A particle in a polyiamond of 39 triangles

·· ·· ▲A ▼B ▲C ▼D ▲E ·· ·· ·· ··
·· ▲F ▼G ▲H ▼I ▲J ▼K ·· ·· ·· ··
▲L ▼M ▲N ▼O ▲P ▼Q ▲R ▼S ▲T ·· ··
▼U ▲V ▼W ▲X ▼Y ▲Z ▼a ▲b ▼c ▲d ▼e
·· ▼f ▲g ▼h ▲i ▼j ▲k ▼l ·· ▼m ··

These equilateral triangles of side 1 are joined along their common edges. Bound the lowest eigenvalue λ₁ of the continuum −∇² with hard walls. Which corners limit the accuracy?

Bounds are rounded outwards (lower ones down, upper ones up), and the tabulated levels μ are rounded down. Gaps come from the printed bounds.

The area is 39√3/4, so Faber–Krahn gives λ₁ ≥ 1.075. Along the three lattice directions, chord lengths ℓ are at most (6, 5, 5) in Y; (5, 5, 5) in O, P and Q; (6, 5, 4) in W and X. Each chord costs at least π²/ℓ², |∇ψ|² is 2/3 of the three squared derivatives' sum, and no triangle, listed or not, has a smaller Σ1/ℓ² than the first, so λ₁ ≥ (2π²/3)(1/36 + 1/25 + 1/25) ≥ 0.7091.

Crouzeix–Raviart functions are linear on each triangle and match only at edge midpoints. Their lowest level μ obeys μu = 16u − 4s, where s sums u over the other edges of an edge's two triangles. By Collatz–Wielandt, the largest s/u for any positive u on the 49 inner edges bounds μ from below:

edge | u | s | s/u ≤
AB | 13 | 27 + 21 = 48 | 3.693
AG | 27 | 13 + 31 + 55 = 99 | 3.667
BC | 21 | 13 + 20 + 44 = 77 | 3.667
CD | 20 | 21 + 44 + 9 = 74 | 3.700
CI | 44 | 21 + 20 + 64 + 58 = 163 | 3.705
DE | 9 | 20 + 13 = 33 | 3.667
EK | 13 | 9 + 38 = 47 | 3.616
FG | 31 | 27 + 32 + 55 = 114 | 3.678
FM | 32 | 31 + 29 + 58 = 118 | 3.688
GH | 55 | 27 + 31 + 64 + 79 = 201 | 3.655
HI | 64 | 44 + 55 + 79 + 58 = 236 | 3.688
HO | 79 | 55 + 64 + 81 + 92 = 292 | 3.697
IJ | 58 | 44 + 64 + 38 + 69 = 215 | 3.707
JK | 38 | 13 + 58 + 69 = 140 | 3.685
JQ | 69 | 58 + 38 + 88 + 70 = 254 | 3.682
LM | 29 | 32 + 15 + 58 = 105 | 3.621
LU | 15 | 29 + 25 = 54 | 3.600
MN | 58 | 32 + 29 + 81 + 71 = 213 | 3.673
NO | 81 | 79 + 58 + 71 + 92 = 300 | 3.704
NW | 71 | 58 + 81 + 52 + 71 = 262 | 3.691
OP | 92 | 79 + 81 + 88 + 93 = 341 | 3.707
PQ | 88 | 69 + 92 + 93 + 70 = 324 | 3.682
PY | 93 | 92 + 88 + 82 + 81 = 343 | 3.689
QR | 70 | 69 + 88 + 40 + 62 = 259 | 3.700
RS | 40 | 70 + 62 + 16 = 148 | 3.700
Ra | 62 | 70 + 40 + 68 + 51 = 229 | 3.694
ST | 16 | 40 + 17 = 57 | 3.563
Tc | 17 | 16 + 30 + 16 = 62 | 3.648
UV | 25 | 15 + 52 + 25 = 92 | 3.680
VW | 52 | 71 + 25 + 25 + 71 = 192 | 3.693
Vf | 25 | 25 + 52 + 15 = 92 | 3.680
WX | 71 | 71 + 52 + 82 + 58 = 263 | 3.705
XY | 82 | 93 + 71 + 58 + 81 = 303 | 3.696
Xh | 58 | 71 + 82 + 29 + 33 = 215 | 3.707
YZ | 81 | 93 + 82 + 68 + 57 = 300 | 3.704
Za | 68 | 62 + 81 + 57 + 51 = 251 | 3.692
Zj | 57 | 81 + 68 + 33 + 29 = 211 | 3.702
ab | 51 | 62 + 68 + 30 + 26 = 186 | 3.648
bc | 30 | 17 + 51 + 26 + 16 = 110 | 3.667
bl | 26 | 51 + 30 + 15 = 96 | 3.693
cd | 16 | 17 + 30 + 6 + 6 = 59 | 3.688
de | 6 | 16 + 6 = 22 | 3.667
dm | 6 | 16 + 6 = 22 | 3.667
fg | 15 | 25 + 29 = 54 | 3.600
gh | 29 | 58 + 15 + 33 = 106 | 3.656
hi | 33 | 58 + 29 + 33 = 120 | 3.637
ij | 33 | 57 + 33 + 29 = 119 | 3.607
jk | 29 | 57 + 33 + 15 = 105 | 3.621
kl | 15 | 26 + 29 = 55 | 3.667

So μ ≥ 16 − 4×215/58 = 34/29, from IJ and Xh. Liu's bound 1/λ₁ ≤ 1/μ + (0.1893h)² allows for what such functions miss on triangles of side h. With h = 1 it gives λ₁ ≥ 1.125. From above, take a continuous piecewise linear ψ with these values on the lattice with h = 1/2, where dots lie on the wall:

             ·   ·   ·   ·   ·
           ·   3   4   4   2   ·
         ·   5   8   8   6   3   ·
       ·   7  11  13  11   6   ·
     ·   7  13  16  16  11   ·   ·   ·
   ·   6  13  17  19  17  11   6   3   ·
 ·   4  10  16  19  19  16  11   6   3   ·   ·   ·
   ·   6  12  16  17  16  13   9   4   1   0   ·
     ·   6  10  13  13  12   9   5   ·   0   ·
       ·   4   6   7   7   6   3   ·   ·   ·
         ·   ·   ·   ·   ·   ·   ·       ·

With Σψ² = 6583 and Σψψ′ = 18068 over neighbouring pairs, λ₁ ≤ 32(19749 − 18068)/(19749 + 18068) ≤ 1.423. On finer meshes, the same two methods give:

h | edges | μ | lower | upper | gap/upper | time
1/2 | 215 | 1.3047 | 1.289 | 1.411 | 8.6% | 10 ms
1/4 | 898 | 1.330 | 1.326 | 1.370 | 3.2% | 20 ms
1/8 | 3668 | 1.3402 | 1.339 | 1.356 | 1.3% | 50 ms
1/16 | 14824 | 1.3444 | 1.3441 | 1.3508 | 0.50% | 0.7 s (also bounding λ₂ to λ₅)

The finest mesh also proves λ₂ ≥ ρ = 2.92. For a normalized trial state u of energy Λ < ρ and a field σ with div σ = −Λu, let η² = ∫|σ − ∇u|². Lehmann–Goerisch gives 1/λ₁ ≤ 1/Λ + ρη²/(Λ²(ρ − Λ)).

degree | triangles | η² | lower | upper Λ | gap/upper | time
2 | 156 | 0.0119 | 1.334 | 1.356 | 1.6% | 10 ms
4 | 156 | 0.0031 | 1.3436 | 1.3494 | 0.43% | 20 ms
2 | 240, graded | 0.00163 | 1.3458 | 1.3489 | 0.23% | 10 ms
4 | 324, graded | 1.5×10⁻⁵ | 1.347452 | 1.3474801 | 0.0021% | 40 ms

At a corner of angle θ, ψ grows as r to the power 180°/θ. With degree 4 and no grading, the small triangles that touch singular corners hold these shares of η²:

corner shared by | angle | exponent | share
JKQRS | 300° | 3/5 | 90.1%
bcdlm | 300° | 3/5 | 8.8%
Tcde | 240° | 3/4 | 0.5%
the other seven together | – | – | 0.2%

The rest of the mesh holds 0.4%.